Completing the square for a cosh-type well in four-dimensional hyperbolic space

(a) A particle in four-dimensional hyperbolic space of curvature −1 has H = −∇² + V with V = (1/4) cosh⁴r (ħ²/2m = 1), where r is the distance from a fixed point. E₀ is its lowest energy. Bound E₀ from below by factorizing H, and from above by a trial state.
(b) As in (a), with V = cosh⁴r.

Bounds are rounded outwards (lower ones down, upper ones up). Gaps, and the percentages by which bounds miss, come from the rounded numbers as printed.

(a) The ground state has no node, so work among radial states. Here ∇²ψ = ψ″ + 3ψ′ coth r, with weight sinh³r. Put y = sech²r ∈ (0, 1], so that y′ = −2y tanh r, tanh²r = 1 − y and V = 1/(4y²).

For real W(r), integrating ‖ψ′ + Wψ‖² by parts gives H = A†A + U, with A = d/dr + W and U = V + div W − W², where div W = W′ + 3W coth r. As A†A ≥ 0, E₀ ≥ inf U, and a number lies under U if the difference can be written with no negative term.

With W = a tanh r, U = 1/(4y²) + 3a − a² + (a² + a)y, and inf U is largest near a = 2.68. For W = 3 tanh r,
  div W = 9 + 3y and W² = 9 − 9y
  U = 1/(4y²) + 12y
  y²(U − 31/5) = 1/4 − 31y²/5 + 12y³ = (y − 1/3)²(1 + 12y) + (4/5)(y − 5/12)² ≥ 0
so E₀ ≥ 31/5 = 6.2.

With W = (a/y + b) tanh r, U = (1/4 − a²)/y² + (a² − 2ab + 5a)/y + 2ab − b² − a + 3b + (b² + b)y, and inf U is largest near a = 0.500 and b = 1.82. For W = (1/(2y) + 7/4) tanh r,
  div W = 5/(2y) + 19/4 + 7y/4 and W² = 1/(4y²) + 3/(2y) + 21/16 − 49y/16
  U = 1/y + 55/16 + 77y/16
  y(U − 125/16) = 1 − 35y/8 + 77y²/16 = (77/16)(y − 5/11)² + 1/176 ≥ 0
so E₀ ≥ 125/16 > 7.81.

With W = (a/y + b + ky) tanh r, U = (1/4 − a²)/y² + (a² − 2ab + 5a)/y + 2ab − 2ak − b² − a + 3b + (2ak + b² − 2bk + b + k)y + (2bk − k² + 3k)y² + k²y³, and inf U is largest near a = 0.500, b = 2.14 and k = −0.665. For W = (1/(2y) + 21/10 − 3y/5) tanh r,
  div W = 5/(2y) + 29/5 + 3y/2 − 9y²/5 and W² = 1/(4y²) + 37/(20y) + 171/100 − 633y/100 + 72y²/25 − 9y³/25
  U = 13/(20y) + 409/100 + 783y/100 − 117y²/25 + 9y³/25
  y(U − 81/10) = 13/20 − 401y/100 + 783y²/100 − 117y³/25 + 9y⁴/25 = (y − 3/8)²[(1 − y)(81/20 − 9y/25) + 23/64] + (1/16)(y − 53/80)² + 1/400 ≥ 0
so E₀ ≥ 81/10 = 8.1.

Upper bound. The mean energy of any trial state is at least E₀. The state ψ = (sech r)^a has ⟨yⁿ⁺¹⟩/⟨yⁿ⟩ = (2a + 2n − 3)/(2a + 2n + 1), and kinetic energy 4a²/(2a + 1). So ⟨H⟩ = 4a²/(2a + 1) + (2a − 1)(2a − 3)/(4(2a − 7)(2a − 5)), which has a minimum near a = 4.34, and a = 4 gives E₀ ≤ 64/9 + 35/12 = 361/36 < 10.03.

A more flexible state does better. Take ψ = (1 − 2y/3)φ with φ = sech⁵r, so that ψ′/φ = (14y/3 − 5) tanh r. Averaging over the normalized φ², ⟨yⁿ⁺¹⟩/⟨yⁿ⟩ = (2n + 7)/(2n + 11), so ⟨1/y²⟩ = 21/5, ⟨1/y⟩ = 9/5, ⟨y⟩ = 7/11, ⟨y²⟩ = 63/143 and ⟨y³⟩ = 21/65. Then
  norm = ⟨1 − 4y/3 + 4y²/9⟩ = 1 − 28/33 + 28/143 = 149/429
  kinetic = ⟨25 − 215y/3 + 616y²/9 − 196y³/9⟩ = 25 − 1505/33 + 392/13 − 1372/195 = 1796/715
  potential = ⟨1/(4y²) − 1/(3y) + 1/9⟩ = 21/20 − 3/5 + 1/9 = 101/180
and E₀ ≤ (1796/715 + 101/180)/(149/429) = 79099/8940 < 8.85.

So 8.10 ≤ E₀ ≤ 8.85, a gap of 9.3% of the zero-point energy (8.06). Numerically (uncertified) E₀ ≈ 8.309. On the same scale the lower bounds 6.20, 7.81 and 8.10 miss it by 26%, 6.2% and 2.6%, and the upper bounds 10.03 and 8.85 by 21% and 6.7%. In the numerical state, and for the last W, ⟨A†A⟩ makes up 3% of E₀ − 81/10 and ⟨U − 81/10⟩ the other 97%.

(b) Put y = sech²r ∈ (0, 1], so that y′ = −2y tanh r, tanh²r = 1 − y and V = 1/y².

With W = a tanh r, U = 1/y² + 3a − a² + (a² + a)y, and inf U is largest near a = 3.51. For W = 4 tanh r,
  div W = 12 + 4y and W² = 16 − 16y
  U = 1/y² − 4 + 20y
  y²(U − 39/4) = 1 − 55y²/4 + 20y³ = 20y(y − 1/2)² + (25/4)(y − 2/5)² ≥ 0
so E₀ ≥ 39/4 = 9.75.

With W = (a/y + b) tanh r, U = (1 − a²)/y² + (a² − 2ab + 5a)/y + 2ab − b² − a + 3b + (b² + b)y, and inf U is largest near a = 1.00 and b = 2.06. For W = (1/y + 2) tanh r,
  div W = 5/y + 5 + 2y and W² = 1/y² + 3/y − 4y
  U = 2/y + 5 + 6y
  y(U − 143/12) = 2 − 83y/12 + 6y² = 6(y − 83/144)² + 23/3456 ≥ 0
so E₀ ≥ 143/12 > 11.91.

Upper bound. The state ψ = (sech r)^a has ⟨yⁿ⁺¹⟩/⟨yⁿ⟩ = (2a + 2n − 3)/(2a + 2n + 1), and kinetic energy 4a²/(2a + 1). So ⟨H⟩ = 4a²/(2a + 1) + (2a − 1)(2a − 3)/((2a − 7)(2a − 5)), which has a minimum near a = 5.12, and a = 5 gives E₀ ≤ 100/11 + 21/5 = 731/55 < 13.30.

A more flexible state does better. Take ψ = (1 − 2y/3)φ with φ = sech⁶r, so that ψ′/φ = (16y/3 − 6) tanh r. Averaging over the normalized φ², ⟨yⁿ⁺¹⟩/⟨yⁿ⟩ = (2n + 9)/(2n + 13), so ⟨1/y²⟩ = 99/35, ⟨1/y⟩ = 11/7, ⟨y⟩ = 9/13, ⟨y²⟩ = 33/65 and ⟨y³⟩ = 33/85. Then
  norm = ⟨1 − 4y/3 + 4y²/9⟩ = 1 − 12/13 + 44/195 = 59/195
  kinetic = ⟨36 − 100y + 832y²/9 − 256y³/9⟩ = 36 − 900/13 + 704/15 − 2816/255 = 8816/3315
  potential = ⟨1/y² − 4/(3y) + 4/9⟩ = 99/35 − 44/21 + 4/9 = 53/45
and E₀ ≤ (8816/3315 + 53/45)/(59/195) = 38161/3009 < 12.69.

So 11.91 ≤ E₀ ≤ 12.69, a gap of 6.8% of the zero-point energy (11.4). Numerically (uncertified) E₀ ≈ 12.350. On the same scale the lower bounds 9.75 and 11.91 miss it by 23% and 3.9%, and the upper bounds 13.30 and 12.69 by 8.3% and 3.0%. In the numerical state, and for the last W, ⟨A†A⟩ makes up 5% of E₀ − 143/12 and ⟨U − 143/12⟩ the other 95%.